Bounds on the spin states of a ligand-bridged ring of four spin-1/2 ions, with an extra electron

The cluster has eight orbitals and 13 electrons, with model parameters in eV:
- ions A, B, C and D: orbital d₁ at ε = 2; U = 3
- ligands L, M, P and Q: orbital p at ε = −4; U = 4
Each atom has Σ εᵢnᵢ + U Σ nᵢ↑nᵢ↓. The hopping −t Σσ (c†ᵢσ cⱼσ + h.c.) has t = 1.2 for A(d₁)–L(p), B(d₁)–L(p), B(d₁)–M(p), C(d₁)–M(p), C(d₁)–P(p), D(d₁)–P(p), D(d₁)–Q(p) and A(d₁)–Q(p); t = −0.3 for L(p)–M(p), M(p)–P(p), P(p)–Q(p) and Q(p)–L(p).

E(S) is this finite model's lowest energy with total spin S, measured from −3 eV, the rounded minimum without hopping. Which spin is lowest, and how much of the Hilbert space does a proof need?

Bounds are rounded outwards (lower ones down, upper ones up, after a tiny safety margin that can shift even round values). Differences and percentages come from the printed numbers.

Write n(s) for an atom with n electrons and spin s. The atomic multiplets used below are
- A, B, C and D: 0(0) at 0; 1(1/2) at 2; 2(0) at 7
- L, M, P and Q: 0(0) at 0; 1(1/2) at −4; 2(0) at −4

Sort the states of spin S into classes by the multiplet on each atom, merging classes that differ by a symmetry of the bond pattern. If a state's parts have lengths xₖ, then ⟨H⟩ ≥ Σ fₖxₖ² − 2Σ τₖₗxₖxₗ, where fₖ is class k's atomic energy and τₖₗ, for l < k, is the norm of the hopping between two classes. So this comparison matrix's lowest eigenvalue bounds E(S) from below. The matrix has 18 classes for S = 1/2 and 10 classes for S = 3/2. Hopping within a class lowers f by the amount shown.

class | A L B M C P D Q | f | τ to earlier rows, S = 1/2 | τ to earlier rows, S = 3/2 | x² at the bound, S = 1/2 | true weight
1 | 2(0) 2(0) 1(1/2) 2(0) 1(1/2) 2(0) 1(1/2) 2(0) | 0 | – | – | 0.561 | 0.632
2 | 2(0) 2(0) 1(1/2) 2(0) 2(0) 2(0) 0(0) 2(0) | 3 | – | no such state | 0.032 | 0.018
3 | 2(0) 2(0) 2(0) 2(0) 1(1/2) 2(0) 0(0) 2(0) | 3 | – | no such state | 0.024 | 0.014
4 | 2(0) 2(0) 1(1/2) 2(0) 1(1/2) 2(0) 2(0) 1(1/2) | 5 | 2.32 to 1 | 2.40 to 1 | 0.103 | 0.112
5 | 2(0) 2(0) 1(1/2) 2(0) 2(0) 2(0) 1(1/2) 1(1/2) | 5 | 1.70 to 1, 2.40 to 2, 0.600 within | 1.70 to 1, 0.600 within | 0.116 | 0.094
6 | 2(0) 2(0) 2(0) 2(0) 1(1/2) 1(1/2) 1(1/2) 2(0) | 5 | 2.08 to 3 | – | 0.008 | 0.004
7 | 2(0) 2(0) 2(0) 2(0) 1(1/2) 2(0) 1(1/2) 1(1/2) | 5 | 1.70 to 1, 1.70 to 3, 0.424 to 4, 0.424 to 6 | 1.70 to 1, 0.424 to 4, 0.424 to 6 | 0.090 | 0.081
8 | 2(0) 2(0) 2(0) 2(0) 0(0) 2(0) 2(0) 1(1/2) | 8 | 1.70 to 2, 1.20 to 3, 0.300 within | no such state | 0.008 | 0.004
9 | 2(0) 2(0) 2(0) 2(0) 2(0) 2(0) 0(0) 1(1/2) | 8 | 1.20 to 3, 0.300 to 8, 0.300 within | no such state | 0.001 | 0.0006
10 | 2(0) 2(0) 1(1/2) 2(0) 2(0) 1(1/2) 2(0) 1(1/2) | 10 | 2.32 to 4, 1.70 to 5 | 2.40 to 4, 1.70 to 5 | 0.015 | 0.013
11 | 2(0) 2(0) 2(0) 1(1/2) 2(0) 2(0) 1(1/2) 1(1/2) | 10 | 1.70 to 4, 1.20 to 5, 1.20 to 7, 1.70 to 8, 0.424 to 10 | 1.70 to 4, 1.20 to 5, 1.20 to 7, 0.424 to 10 | 0.019 | 0.015
12 | 2(0) 2(0) 2(0) 2(0) 1(1/2) 1(1/2) 2(0) 1(1/2) | 10 | 1.20 to 5, 1.70 to 6, 1.20 to 7, 1.70 to 8, 0.600 to 11 | 1.20 to 5, 1.70 to 6, 1.20 to 7, 0.600 to 11 | 0.011 | 0.006
13 | 2(0) 2(0) 2(0) 2(0) 2(0) 1(1/2) 1(1/2) 1(1/2) | 10 | 1.70 to 7, 2.08 to 9, 0.424 to 11 | 1.70 to 7, 0.424 to 11 | 0.003 | 0.002
14 | 2(0) 2(0) 2(0) 2(0) 1(1/2) 2(0) 2(0) 0(0) | 14 | 1.70 to 5, 1.70 to 7, 0.600 to 10, 0.424 to 12 | no such state | 0.006 | 0.003
15 | 2(0) 2(0) 2(0) 2(0) 2(0) 2(0) 1(1/2) 0(0) | 14 | 2.08 to 6, 1.20 to 9, 0.424 to 12, 0.600 to 13 | no such state | 0.0004 | 0.0002
16 | 2(0) 2(0) 2(0) 1(1/2) 2(0) 1(1/2) 2(0) 1(1/2) | 15 | 2.32 to 10, 1.70 to 11, 1.70 to 12, 0.520 within | 2.40 to 10, 1.70 to 11, 1.70 to 12, 0.600 within | 0.002 | 0.001
17 | 2(0) 2(0) 2(0) 1(1/2) 2(0) 2(0) 2(0) 0(0) | 19 | 2.40 to 11, 1.70 to 14, 0.735 to 16 | no such state | 0.0006 | 0.0003
18 | 2(0) 2(0) 2(0) 2(0) 2(0) 1(1/2) 2(0) 0(0) | 19 | 1.70 to 12, 2.08 to 13, 1.20 to 14, 1.20 to 15, 0.520 to 16, 0.424 to 17, 0.300 within | no such state | 0.0004 | 0.0002

With their entries unrounded, the matrices' lowest eigenvalues are at least −2.443 and −2.158. Next, keep all states below a cut in f. Alone they give an upper bound. Keeping their coupling to the rest, whose own block is replaced by floors from its comparison matrix, gives a lower bound. For S = 1/2 the cuts keep 8, 68, 84 and 156 of 168 states. The last row is a verified diagonalization, and the others took 0.3 s in all.

method | E(1/2) | E(3/2)
classes by charge alone | ≥ −2.443 | ≥ −2.158
classes by multiplet | ≥ −2.443 | ≥ −2.158
cut at 1 eV | [−2.443, 0.001] | [−2.158, 0.001]
cut at 6 eV | [−2.397, −1.812] | [−2.145, −1.781]
cut at 10 eV | [−2.299, −1.819] | [−2.145, −1.781]
cut at 16 eV | [−2.211, −2.201] | [−2.099, −2.098]
all states | [−2.2110, −2.2109] | [−2.0990, −2.0989]

For S = 1/2 the multiplet bound misses the last row's upper end by 0.2321 eV, or 10% of |E(1/2)|, which measures the gain from hopping. Making the true state's couplings between classes all negative changes nothing, so the slack comes from its parts not attaining the norms and floors. The ground state is a doublet, and the quartet is 111.9 to 112.1 meV higher. Given its upper bound, the rows down to classes by charge alone already exclude the other spin shown.

With every hopping scaled, the bound by multiplet and a numerical eigenvector give these brackets.

factor | E(1/2) | E(3/2) | width/|E(1/2)|
0.25 | [−0.1428, −0.1409] | [−0.1458, −0.1446] | 1.3%
0.5 | [−0.588, −0.565] | [−0.5775, −0.5688] | 4.1%
1.5 | [−5.281, −4.671] | [−4.379, −4.228] | 13%
2 | [−8.598, −7.587] | [−6.956, −6.693] | 13%